Necessary and sufficient conditions for the finite-range well r(1 − r³)² to bind

In the continuum in three dimensions, H = −∇² − g v(r) (ħ = 1, mass ½), with v(r) = r(1 − r³)² for r < 1 and v = 0 beyond. For angular momenta ℓ = 0, 1, 2, 3, 4, 7 and 15, bound the coupling at which the first bound state appears.

Bounds and their coefficients are rounded outwards (lower bounds down, sufficient couplings up). The table of lower bounds and the errors come from the printed numbers.

With t = ln r and λ = ℓ + ½, a sector binds exactly when some w(t), which stands for √r times the radial function, has ∫(w′² + λ²w²) dt < g∫q w² dt, where q = r²v. Hölder's inequality and the sharp Sobolev inequality on the line then require g^p I(p) ≥ C(2λ)^(2p−1), with I(p) = ∫q^p dt and C = p^p Γ(p)²/((p − 1)^(p−1) Γ(2p)) (Glaser–Martin–Grosse–Thirring). p = 1 is Bargmann's condition.

I(1) = ∫₀¹ [r² − 2r⁵ + r⁸] dr = 1/3 − 1/3 + 1/9 = 1/9 ≈ 0.111111, so g ≥ 18λ
I(5/4) ≈ 0.0605381, so g ≥ 24.307λ^(6/5)
I(3/2) ≈ 0.0338624, so g ≥ 24.398λ^(4/3)
I(2) = ∫₀¹ [r⁵ − 4r⁸ + 6r¹¹ − 4r¹⁴ + r¹⁷] dr = 1/6 − 4/9 + 1/2 − 4/15 + 1/18 = 1/90 ≈ 0.0111111, so g ≥ 21.908λ^(3/2)
I(3) = ∫₀¹ [r⁸ − 6r¹¹ + 15r¹⁴ − 20r¹⁷ + 15r²⁰ − 6r²³ + r²⁶] dr = 1/9 − 1/2 + 1 − 10/9 + 5/7 − 1/4 + 1/27 = 1/756 ≈ 0.00132275, so g ≥ 17.590λ^(5/3)
I(4) = ∫₀¹ [r¹¹ − 8r¹⁴ + 28r¹⁷ − 56r²⁰ + 70r²³ − 56r²⁶ + 28r²⁹ − 8r³² + r³⁵] dr = 1/12 − 8/15 + 14/9 − 8/3 + 35/12 − 56/27 + 14/15 − 8/33 + 1/36 = 1/5940 ≈ 0.000168350, so g ≥ 15.063λ^(7/4)
I(6) = ∫₀¹ [r¹⁷ − 12r²⁰ + 66r²³ − 220r²⁶ + 495r²⁹ − 792r³² + 924r³⁵ − 792r³⁸ + 495r⁴¹ − 220r⁴⁴ + 66r⁴⁷ − 12r⁵⁰ + r⁵³] dr = 1/18 − 4/7 + 11/4 − 220/27 + 33/2 − 24 + 77/3 − 264/13 + 165/14 − 44/9 + 11/8 − 4/17 + 1/54 = 1/334152 ≈ 2.99265×10⁻⁶, so g ≥ 12.428λ^(11/6)
p → ∞ is Hardy's bound. q peaks at r ≈ 0.693, where dq/dr = 3r² − 12r⁵ + 9r⁸ vanishes, and q ≤ 4/27 gives g ≥ 27λ²/4.

The resulting lower bounds on g are:
ℓ | p = 1 | 5/4 | 3/2 | 2 | 3 | 4 | 6 | ∞
0 | 9.00 | 10.58 | 9.68 | 7.74 | 5.54 | 4.47 | 3.48 | 1.68
1 | 27.0 | 39.5 | 41.89 | 40.2 | 34.5 | 30.6 | 26.1 | 15.1
2 | 45.0 | 72.9 | 82.7 | 86.5 | 81.0 | 74.8 | 66.6 | 42.1
3 | 63.0 | 109 | 129 | 143.4 | 141.9 | 134 | 123 | 82.6
4 | 81.0 | 147 | 181 | 209 | 215.7 | 209 | 195 | 136
7 | 135 | 272 | 358 | 449 | 505 | 511.9 | 499 | 379
15 | 279 | 651 | 942 | 1336 | 1694 | 1823 | 1890.9 | 1621

Martin's s-wave condition is g² ∫v dr ∫r²v dr ≥ 1. Here ∫v dr = 1/2 − 2/5 + 1/8 = 9/40 = 0.225 and ∫r²v dr = 1/4 − 2/7 + 1/10 = 9/140 ≈ 0.0642857, so g ≥ 8.3.

Any trial w gives a sufficient coupling, the left side's integral over the right's. Calogero's has a kink at r = R, and the Sobolev optimizers are smooth.
ℓ = 0: √min(r/R, R/r) with R = 0.61 gives 1/0.086100, or 11.62. √sech(ln(r/0.56)) gives (3π/8)/0.104597, or 11.27.
ℓ = 1: min(r/R, R/r)^(3/2) with R = 0.63 gives 3/0.058667, or 51.2. √sech(3 ln(r/0.61)) gives (9π/8)/0.0820267, or 43.09.
ℓ = 2: min(r/R, R/r)^(5/2) with R = 0.65 gives 5/0.044002, or 113.7. sech(5 ln(r/0.62)/2) gives (20/3)/0.0749770, or 88.92.
ℓ = 3: min(r/R, R/r)^(7/2) with R = 0.66 gives 7/0.034945, or 201. sech(7 ln(r/0.64)/2) gives (28/3)/0.0627243, or 148.8.
ℓ = 4: min(r/R, R/r)^(9/2) with R = 0.66 gives 9/0.028826, or 313. sech²(9 ln(r/0.63)/4) gives (72/5)/0.0650065, or 221.6.
ℓ = 7: min(r/R, R/r)^(15/2) with R = 0.68 gives 15/0.018676, or 804. sech³(5 ln(r/0.65)/2) gives (192/7)/0.0528348, or 519.2.
ℓ = 15: min(r/R, R/r)^(31/2) with R = 0.69 gives 31/0.0094254, or 3289. sech⁵(31 ln(r/0.67)/10) gives (15872/231)/0.0360653, or 1905.2.

A validated node count gives the true thresholds, and relative errors are measured from the middle of its interval. The table has them for the better upper bound and for the best finite p above. Its last columns share out the latter's loss, unless that is negligible, between the two inequalities, in the true state (uncertified).
ℓ | between | upper bound's error | p | its error | Hölder's share | Sobolev's
0 | 10.810 and 10.811 | 4.3% | 5/4 | 2.1% | 86% | 14%
1 | 42.874 and 42.875 | 0.50% | 3/2 | 2.3% | 83% | 17%
2 | 88.461 and 88.462 | 0.52% | 2 | 2.2% | 82% | 18%
3 | 147.42 and 147.43 | 0.93% | 2 | 2.7% | 75% | 25%
4 | 219.73 and 219.74 | 0.85% | 3 | 1.8% | 73% | 27%
7 | 516.90 and 516.91 | 0.44% | 4 | 0.97% | 72% | 28%
15 | 1900.65 and 1900.66 | 0.24% | 6 | 0.51% | 68% | 32%